A rank-one comparison for the transverse-field Ising model on a graph of five sites and five bonds

Each site has a spin ½ with Pauli matrices X, Y, Z, and a string is a product of these. Enclose the lowest eigenvalue E₀ of
  (a) H = 2Z₁Z₂ + 2Z₁Z₃ + Z₂Z₄ + Z₃Z₄ + 2Z₄Z₅ − 4X₁ − 5X₂ − 5X₃ − 4X₄ − 4X₅
  (b) H = 2Z₁Z₂ + 2Z₁Z₃ + Z₂Z₄ + Z₃Z₄ + 2Z₄Z₅ − 3X₁ − 4X₂ − 4X₃ − 3X₄ − 4X₅
  (c) H = −Z₁Z₂ − Z₁Z₃ + Z₂Z₄ + Z₃Z₄ + Z₄Z₅ − 2X₁ − 2X₂ − 2X₃ − 3X₄ − 2X₅

Bounds, including intermediate ones, are rounded outwards (lower ones down, upper ones up). Percentages come from the rounded numbers as printed.

(a) Write H = T + V, with T the field. Flipping all spins changes neither. In the Z basis and in binary order from all up, with the first spin kept up, V = 8, 4, 0, 4, 2, −2, −2, 2, 2, −2, −2, 2, −4, −8, −4, 0. Adding the two minima gives E₀ ≥ −22 − 8 = −30.

By Perron–Frobenius the ground state is even under that flip, and an even excitation of T's ground state φ reverses at least two X's. In the even sector, T's lowest level is −22 and its next is Δ = 2(4 + 4) = 16 higher, so there T ≥ −6 − 16|φ⟩⟨φ|. With D = V + 16.93, this gives H + 22.93 ≥ D − Δ|φ⟩⟨φ|. As D is positive, the right side is nonnegative just when ⟨φ|D⁻¹|φ⟩ ≤ 1/Δ, and φ weights all configurations equally. Counting equal values of V together, 16⟨φ|D⁻¹|φ⟩ is
  1/8.93 + 2/12.93 + 4/14.93 + 2/16.93 + 4/18.93 + 2/20.93 + 1/24.93 ≤ 0.9997 ≤ 16/16,
which proves E₀ ≥ −22.93.

For an upper bound, take these blocks side by side (unnormalized, with Z = 1 on ↑):
  3|↑↑↑⟩ + 4|↑↑↓⟩ + 4|↑↓↑⟩ + 5|↑↓↓⟩ + 5|↓↑↑⟩ + 4|↓↑↓⟩ + 4|↓↓↑⟩ + 3|↓↓↓⟩ on sites 1, 2 and 3, with ⟨X₁⟩ = 31/33, ⟨X₂⟩ = ⟨X₃⟩ = 32/33, ⟨Z₂⟩ = ⟨Z₃⟩ = 0, ⟨Z₁Z₂⟩ = ⟨Z₁Z₃⟩ = −8/33
  3|↑↑⟩ + 4|↑↓⟩ + 4|↓↑⟩ + 3|↓↓⟩ on sites 4 and 5, with ⟨X₄⟩ = ⟨X₅⟩ = 24/25, ⟨Z₄⟩ = 0, ⟨Z₄Z₅⟩ = −7/25
A term's mean is the product of its parts' means in the blocks. This gives ⟨H⟩ = 2·(−8/33) + 2·(−8/33) + 2·(−7/25) − 4·(31/33) − 5·(32/33) − 5·(32/33) − 4·(24/25) − 4·(24/25) ≤ −22.6642.

Hence −22.93 ≤ E₀ ≤ −22.6642, a gap of 40% of the trial energy's depth below the lowest level of the field alone (at −22). Numerically (uncertified) E₀ ≈ −22.8209, so the upper bound has 59% of the slack.

(b) Now V = 8, 4, 0, 4, 2, −2, −2, 2, 2, −2, −2, 2, −4, −8, −4, 0. Adding the two minima gives E₀ ≥ −18 − 8 = −26.

In the even sector, T's lowest level is −18 and its next is Δ = 2(3 + 3) = 12 higher, so there T ≥ −6 − 12|φ⟩⟨φ|. With D = V + 13.3, this gives H + 19.3 ≥ D − Δ|φ⟩⟨φ|. Then 16⟨φ|D⁻¹|φ⟩ is
  1/5.3 + 2/9.3 + 4/11.3 + 2/13.3 + 4/15.3 + 2/17.3 + 1/21.3 ≤ 1.3321 ≤ 16/12,
which proves E₀ ≥ −19.3.

For an upper bound, take these blocks side by side:
  3|↑↑↑⟩ + 4|↑↑↓⟩ + 4|↑↓↑⟩ + 5|↑↓↓⟩ + 5|↓↑↑⟩ + 4|↓↑↓⟩ + 4|↓↓↑⟩ + 3|↓↓↓⟩ on sites 1, 2 and 3, with ⟨X₁⟩ = 31/33, ⟨X₂⟩ = ⟨X₃⟩ = 32/33, ⟨Z₂⟩ = ⟨Z₃⟩ = 0, ⟨Z₁Z₂⟩ = ⟨Z₁Z₃⟩ = −8/33
  3|↑↑⟩ + 4|↑↓⟩ + 4|↓↑⟩ + 3|↓↓⟩ on sites 4 and 5, with ⟨X₄⟩ = ⟨X₅⟩ = 24/25, ⟨Z₄⟩ = 0, ⟨Z₄Z₅⟩ = −7/25
This gives ⟨H⟩ = 2·(−8/33) + 2·(−8/33) + 2·(−7/25) − 3·(31/33) − 4·(32/33) − 4·(32/33) − 3·(24/25) − 4·(24/25) = −5177/275 ≤ −18.8254.

Hence −19.3 ≤ E₀ ≤ −18.8254, a gap of 57% of the trial energy's depth below the lowest level of the field alone (at −18). Numerically E₀ ≈ −19.0326, so the lower bound has 56% of the slack.

(c) Now V = 1, −1, −5, −3, 1, −1, −1, 1, 1, −1, −1, 1, 1, −1, 3, 5. Adding the two minima gives E₀ ≥ −11 − 5 = −16.

In the even sector, T's lowest level is −11 and its next is Δ = 2(2 + 2) = 8 higher, so there T ≥ −3 − 8|φ⟩⟨φ|. With D = V + 8.71, this gives H + 11.71 ≥ D − Δ|φ⟩⟨φ|. Then 16⟨φ|D⁻¹|φ⟩ is
  1/3.71 + 1/5.71 + 6/7.71 + 6/9.71 + 1/11.71 + 1/13.71 ≤ 1.9992 ≤ 16/8,
which proves E₀ ≥ −11.71.

For an upper bound, start from the state with X₁ = X₂ = X₃ = X₄ = X₅ = 1. With c = cos θ and s = sin θ, U = exp(iθG/2) has U†PU = cP + i·sPG if P anticommutes with G. Apply U in turn for
  G = Y₁Z₃, c₁ = 24/25, s₁ = 7/25
  G = Z₁Y₂, c₂ = 24/25, s₂ = 7/25
  G = Z₂Y₄, c₃ = 40/41, s₃ = −9/41
  G = Z₄Y₅, c₄ = 40/41, s₄ = −9/41
Only products of the fixed strings have nonzero means in the starting state, so ⟨Z₁Z₂⟩ = s₂ = 7/25, ⟨Z₁Z₃⟩ = s₁ = 7/25, ⟨Z₂Z₄⟩ = s₃ = −9/41, ⟨Z₃Z₄⟩ = s₁s₂s₃ = −441/25625, ⟨Z₄Z₅⟩ = s₄ = −9/41, ⟨X₁⟩ = c₁c₂ = 576/625, ⟨X₂⟩ = c₂c₃ = 192/205, ⟨X₃⟩ = c₁ = 24/25, ⟨X₄⟩ = c₃c₄ = 1600/1681, ⟨X₅⟩ = c₄ = 40/41. This gives ⟨H⟩ = −7/25 − 7/25 − 9/41 − 441/25625 − 9/41 − 2·(576/625) − 2·(192/205) − 2·(24/25) − 3·(1600/1681) − 2·(40/41) ≤ −11.4592.

Hence −11.71 ≤ E₀ ≤ −11.4592, a gap of 55% of the trial energy's depth below the lowest level of the field alone (at −11). Numerically E₀ ≈ −11.5882, so the upper bound has 51% of the slack.